Delsarte–Yudin and Cohn–Woo three-point bounds for 29 particles on the sphere S⁷ with the Riesz repulsion 1/r^(3/2)

N = 29 classical particles lie on the unit sphere in ℝ⁸, and r is the chord between two. The energy E sums 1/r^(3/2) over all 406 pairs, and E₀ is its minimum.

Bounds are rounded outwards (lower ones down, upper ones up). The percentages that pairs and triples leave or close come from the printed bounds.

With t = x·y = 1 − r²/2, a pair has f(t) = 1/(2 − 2t)^(3/4). The zonal polynomials of S⁷ are P₁ = t, P₂ = (8t² − 1)/7, P₃ = (10t³ − 3t)/7, P₄ = (40t⁴ − 20t² + 1)/21, … By the addition theorem, each structure factor S_k = 1 + (2/29) Σ_pairs P_k(t) is a sum of squares. For h = Σ c_k P_k,
E = 420.5 c₀ − 14.5 h(1) + Σ_pairs (f − h) + 14.5 Σ_(k≥1) c_k S_k,
so E₀ ≥ 420.5 c₀ − 14.5 h(1) if h ≤ f and c₁, c₂, … ≥ 0.

Where should h touch f? The uniform moments are ⟨t^j⟩ = 0, 1/8, 0, 3/80, … If S₁ to S_m vanished, a particle's 28 partners would have Σ t^j = 29⟨t^j⟩ − 1 = −1, 21/8, −1, 7/80, … up to j = m. Rule m, the Gauss or Radau quadrature for these sums, puts w partners at each root t of a polynomial. As f's derivatives are nonnegative, its Hermite interpolant there is an h ≤ f. Each has c_k ≥ 0, and proves E₀ ≥ 14.5 Σ w f. The last column is the rule's own 1 + Σ w P_(m+1)(t), which no real configuration can make negative. All entries are calculated from the unrounded t and w.
m | polynomial | t (w) | f(t) | lower bound | S_(m+1)
1 | 28t + 1 | −1/28 (28) | 0.5792 | 235.1 | −3.0
2 | (t + 1)(216t − 13) | −1 (2.53), 0.060 (25.47) | 0.3536, 0.6229 | 243.02 | −2.2
3 | 160t² + 56t − 13 | −0.509 (8.17), 0.159 (19.83) | 0.4366, 0.6774 | 246.487 | 0.91
At m = 4 the rule needs w = −3.5 at t = −1. Rule 3 has S₅ = 1.9, S₆ = 0.95, S₇ = 0.50, S₈ = 1.1, S₉ = 1.2, and nothing negative up to k = 16, so by duality those degrees add nothing.

For an explicit h of degree 3, round the nodes to −0.5, −0.5, 0.15, 0.15 (doubled where h is tangent). Calculated unrounded and shown to 6 decimals, f's divided differences are
order 0: 0.438691, 0.438691, 0.671681, 0.671681
order 1: 0.219346, 0.358446, 0.59266
order 2: 0.214001, 0.360329
order 3: 0.22512
h = 0.438691 + 0.219346(t + 0.5) + 0.214001(t + 0.5)² + 0.22512(t + 0.5)²(t − 0.15)
= 0.593422 + 0.455859t + 0.405353t² + 0.22512t³
= 0.644092 + 0.523395 P₁ + 0.354684 P₂ + 0.157584 P₃.
Here f − h = (t + 0.5)²(t − 0.15)² f⁽⁴⁾(ξ)/24 ≥ 0, h(1) = 1.6798 and E₀ ≥ 246.48.

Could real particles follow rule 3? Call its shells A, B. The polynomials ℓ_a = Σ ℓ_ak P_k that are 1 on shell a and 0 on the others are 0.2384 − 1.4949 P₁, 0.7616 + 1.4949 P₁. Sums of their products would be uniform averages, so a pair in shell c, at t, would carry 29 Σ ℓ_ak ℓ_bk P_k(t)/n_k − ℓ_a(1)δ_bc − ℓ_b(1)δ_ac triangles with the other sides a and b, where n_k = 1, 8 counts harmonics. The table uses the unrounded t and ℓ.
ab on c | Gram determinant | count
AA on A | −0.043 | 0.034
AB on A | 0.538 | 7.136
BB on A | 0.664 | 12.694
AA on B | 0.538 | 2.94
AB on B | 0.664 | 5.23
BB on B | 0.932 | 13.6
The count is positive, although a negative determinant forbids the triangle, for AA on A. About one particle, each of its B partners would see others at azimuthal cosines −0.549 (×5.23), 0.138 (×13.6), so (from the unrounded values) their structure factors on S⁶ would start 0, 0, 0.26, 1.1, 1.81, 0.8.

For three distinct particles x, y, z let u = x·y, v = x·z, p = y·z − uv and q = (1 − u²)(1 − v²). The zonal polynomials of the azimuths about x become Q₀ = 1, Q₁ = p, Q₂ = (7p² − q)/6, Q₃ = (3p³ − pq)/2, Q₄ = (33p⁴ − 18p²q + q²)/16, Q₅ = (143p⁵ − 110p³q + 15pq²)/48, … Averaged over triples, M_k[i, j] = 27⟨u^i v^j Q_k⟩ + ⟨u^(i+j) (1 − u²)^k⟩ is positive semidefinite, by the same addition theorem, and the Gram determinant requires q ≥ p². A semidefinite program adds this up to total degree D, and interval arithmetic verifies its bound.
D | moments | nearest shells t (w) with w > 0.06, uncertified | lower bound | seconds
6 | 22 | −0.51 (8.2), 0.16 (19.8) | no gain | 0.1
8 | 40 | −0.51 (8.2), 0.16 (19.8) | no gain | 0.4
10 | 66 | −0.51 (8.2), 0.16 (19.8) | 246.488 | 0.97
12 | 101 | −0.51 (8.2), 0.16 (19.8) | no gain | 2.4
14 | 146 | −0.51 (8.2), 0.16 (19.8) | no gain | 8.0

The best of 1000 numerical descents has, numerically, the same distances around every particle. Its pairs lie at t = −0.594 (×58), −0.408 (×58), 0.051 (×58), 0.088 (×58), 0.176 (×58), 0.199 (×58), 0.238 (×58), where f = 0.4191, 0.4600, 0.6185, 0.6373, 0.6873, 0.7022, 0.7290 (at the unrounded t). Its verified energy gives 246.488 ≤ E₀ ≤ 246.703. Random positions average 270.57, so the correlation energy (the amount that the upper bound saves) is 23.87. Pairs alone leave 0.90% of the correlation energy. Triples close 0% of that at D = 6, 0% at D = 8, 0.5% at D = 10, 0.5% at D = 12 and 0.5% at D = 14, leaving 0.90%.